¹⁹O in the p1/2–s1/2–d5/2 shell model with pairing and quadrupole forces

¹⁹O is modelled as two protons and five neutrons outside an inert ¹²C core, in the finite basis of the orbits 0p1/2, 1s1/2 and 0d5/2 at ε = 0, 3.1 and 3.9 MeV. They interact only through isovector pairing of time-reversed states, with G = 0.6 MeV (so that a J = 0 pair in one orbit gains (j + ½)G), and the force −0.4 MeV·(r₁r₂/b²)² P₂(cos θ₁₂) between distinct nucleons, for oscillator orbitals of length b. Bound the ground-state energy E, the lowest of 1,478 levels.

Bounds are rounded outwards (lower ones down, upper ones up). Gaps come from the printed numbers.

Diagonal elements of the interaction V, in MeV:
p1/2–p1/2, J = 0, 1: −0.60, 0
p1/2–s1/2, J = 0, 1: 0, 0 (T = 0) and 0, 0 (T = 1)
p1/2–d5/2, J = 2, 3: 0, 0 (T = 0) and 0, 0 (T = 1)
s1/2–s1/2, J = 0, 1: −0.60, 0
s1/2–d5/2, J = 2, 3: 0.16, −0.80 (T = 0) and −0.16, 0.80 (T = 1)
d5/2–d5/2, J = 0…5: −2.92, −0.74, −0.11, 0.46, 0.56, −0.40
Between J = 0 pairs in p1/2, s1/2, d5/2, V ≈ [−0.60, −0.60, −1.04; −0.60, −0.60, −2.42; −1.04, −2.42, −2.92].

Average over all determinants of protons (p1/2)², neutrons (p1/2)² (s1/2)² (d5/2)¹. Pair counts times means of the unrounded V, isospin 0 then 1, are 3·0 + 3·(−0.600) for p1/2–p1/2, 1·(−0.600) for s1/2–s1/2 and 2·0.400 for s1/2–d5/2, with a mean of 0 for the other 12 pairs. With Σε = 10.1, this centroid, which E can't exceed, is about 8.50.

H is the sum over 21 pairs of V + (ε₁ + ε₂)/6, whose lowest eigenvalues, with their (J, T), are at least −3.691 (0⁺, 1), −0.303 (3⁺, 0), −0.177 (1⁺, 0) and −0.139 (0⁺, 1). So E ≥ 21·(−3.691) ≥ −77.52. By Sasaki's bound one pair state holds at most (7 − 1)/2 = 3 pairs, so filling the multiplets gives E ≥ 9·(−3.691) + 12·(−0.303) ≥ −36.86.

Minimizing ⟨H⟩ over two-body density matrices that obey necessary conditions gives a lower bound. Coupled to good angular momentum, the matrix has 30 entries, with ⟨T²⟩ ≥ 15/4. D, Q and G require ⟨O†O⟩ ≥ 0 for O = aa, a†a† and a†a, and T1 and T2 require ⟨O†O + OO†⟩ ≥ 0 for a†a†a† and a†a†a, in blocks labelled by the rank, parity and isospin of O. Where a row's optimum clearly violates a block not yet imposed, one is named. The last row gives up isospin averaging, to fix exactly Z = 2 valence protons.
conditions | blocks, largest size | E ≥ | gap | violated eigenvalue | time
D | 16, 3 | −77.51 | 3074% | G(1⁺, 0): −2.3 | 20 ms
DQ | 32, 3 | −77.51 | 3074% | G(1⁺, 0): −2.3 | 30 ms
DG | 36, 3 | −0.71 | 240% | Q(1⁺, 0): −0.085 | 30 ms
DQG | 52, 3 | −0.59 | 235% | T2(1/2⁻, 1/2): −0.16 | 40 ms
+T1 | 75, 8 | −0.57 | 235% | T2(1/2⁻, 1/2): −0.14 | 70 ms
+T2 | 102, 24 | 1.70 | 151% | – | 0.2 s
+sharp Z | 110, 48 | 2.92 | 106% | – | 0.9 s
From above, Hartree–Fock (0.1 s) gives 8.10 and diagonalization in the better parity sector (720 states, 30 ms) gives 5.79. So 2.92 ≤ E ≤ 5.79 MeV, with the lower bound from the +sharp Z row, whose own certificate isn't printed. Gaps to that upper bound are shares of 2.71 MeV, the trial state's gain below the centroid.

In the trial state, the DQG certificate's squares make up its gap of 6.38 MeV (G 86%, D 14%, Q under 1%). Of its 20 G blocks, these matter most. Listed, from unrounded values, are the lowest eigenvalue at the DQ optimum, the MeV lost if the block is dropped, its squares' value in the trial state, and the main transitions in its leading square.
block | eigenvalue | loss | value | transitions
(1⁺, 0) | −2.29 | 6.2 | 0.99 | 96% d5/2→d5/2
(3⁺, 0) | −2.01 | 1.9 | 1.36 | 56% d5/2→s1/2, 26% s1/2→d5/2, 18% d5/2→d5/2
(0⁺, 1) | 0.69 | 1.7 | 2.10 | 72% d5/2→d5/2, 22% s1/2→s1/2, 6% p1/2→p1/2
(3⁻, 0) | −1.42 | 0.93 | 0.31 | 82% d5/2→p1/2, 18% p1/2→d5/2
(2⁻, 0) | −1.42 | 0.74 | 0.22 | 82% d5/2→p1/2, 18% p1/2→d5/2
(1⁻, 0) | −1.60 | 0.62 | 0.06 | 83% s1/2→p1/2, 17% p1/2→s1/2
(0⁻, 0) | −1.60 | 0.40 | 0.02 | 83% s1/2→p1/2, 17% p1/2→s1/2
(5⁺, 0) | −1.77 | 0.095 | 0.35 | 100% d5/2→d5/2

The orbits' occupations (uncertified), and the number of pairs in the fullest J = 0 isotriplet, with I the total spin:
optimum | p1/2 | s1/2 | d5/2 | pairs | ⟨I²⟩
DQ | 0.91 | 1.83 | 4.26 | 21.00 | −196.5
DQG | 2.32 | 1.82 | 2.87 | 2.78 | 0.0
+T1 | 2.45 | 1.68 | 2.88 | 2.74 | 0.0
+T2 | 3.21 | 1.30 | 2.49 | 2.54 | 0.01
Hartree–Fock | 4.00 | 1.14 | 1.86 | 3.00 | 9.1
diagonalization | 3.48 | 1.23 | 2.28 | 2.67 | 8.8
The +T2 optimum is still no state, as an odd number of nucleons has ⟨I²⟩ ≥ 3/4.

Neighbouring nuclei, with the same H, have these two lower bounds and upper bound:
nucleus | DQG | +T2, proton number fixed exactly | E ≤
¹⁷O | −2.61 | −1.57 | 0.51
¹⁸O | −1.97 | −0.14 | 0.01
¹⁹O | −0.59 | 2.92 | 5.79
²⁰O | 2.10 | 7.01 | 7.14
²¹O | 5.95 | 12.07 | 14.86
Removing a neutron from ¹⁹O changes E by −5.93 to −2.91 MeV. E(¹⁸O) + E(²⁰O) − 2E(¹⁹O) is between −4.71 and 1.31, which leaves its sign open.